A Delsarte–Yudin test of the harmonic frame {0, 1, 2, 4, 6, 8} modulo 10 as a ground state of 1/r⁴ on ℂP⁵

N = 10 pure states of a system with 6 levels act as classical particles. Unit vectors x and y have the distance r = √(1 − |⟨x,y⟩|²). The energy E sums 1/r⁴ over all 45 pairs, and E₀ is its minimum. The candidate is the states with amplitudes ω^(ja)/√6, where ω = exp(2πi/10), a runs over 0, 1, 2, 4, 6, 8, and j = 0, …, 9.

Bounds are rounded outwards (lower ones down, upper ones up). Unlike other decimals, differences from a bound (also as percentages) use its printed value.

Among the a, the differences 1, 2, …, 5 modulo 10 occur 2, 5, 2, 5, 2 times. So |Σ ω^(ja)|² = 1, 1, 1, 1, 16 for j = 1, …, 5, and dividing by 36 gives the squared overlaps.

With t = |⟨x,y⟩|², a pair has f(t) = 1/(1 − t)². The zonal polynomials of ℂP⁵ are P₁ = (6t − 1)/5, P₂ = (28t² − 14t + 1)/15, P₃ = (120t³ − 108t² + 24t − 1)/35, … Decimals are calculated from unrounded values, and then rounded.
t | partners n | f | P₁ | P₂ | P₃
1/36 | 8 | 1296/1225 | −1/6 | 41/972 | −23/1944
4/9 | 1 | 81/25 | 1/3 | 5/243 | −55/1701
So E/N = ½ Σ n f = 14337/2450. The candidate's structure factors S_k = 1 + Σ n P_k are S₁ = 0, S₂ = 110/81, S₃ = 55/63, so it's a 1-design. Any configuration's S_k are sums of squares, and for h = Σ c_k P_k,
2E/N = 10c₀ − h(1) + Σ n (f − h) + Σ_(k≥1) c_k S_k.
A bound needs h ≤ f and c₁, c₂, … ≥ 0.

Interpolating f at its own 1/36, 1/36, 4/9, 4/9 gives Newton coefficients 1296/1225, 93312/42875, 314928/42875, 19.391, and h = 1.6079 + 4.9456 P₁ + 8.0903 P₂ + (866052/153125) P₃. It proves E₀/N ≥ −2.111, and misses the candidate by (c₂S₂ + c₃S₃)/2 ≈ 7.96.

With S₁ = 0 the 9 partners have the mean t = 2/27, so Jensen's inequality suggests a tangent there. At t = 2/27, f = 729/625 and f′ = 39366/15625, so the tangent is h = 4374/3125 + (6561/3125) P₁. The slack f − h = (729/15625)(t − 2/27)²(79 − 54t)/(1 − t)² is nonnegative on [0, 1). Hence E₀/N ≥ (10c₀ − h(1))/2 = (10 × 4374/3125 − 2187/625)/2, and
5.248 ≤ E₀/N ≤ 5.852.

These bounds differ by 0.604, which is 37% of the 1.65 saved over random positions. Of the slack, 5.4% comes from t = 1/36 and 94.6% from t = 4/9. The candidate is not a ground state: numerical descent reaches a verified E/N ≤ 5.249, which is below the candidate's E/N by 0.603, or over 99% of the gap. So 5.248 ≤ E₀/N ≤ 5.249.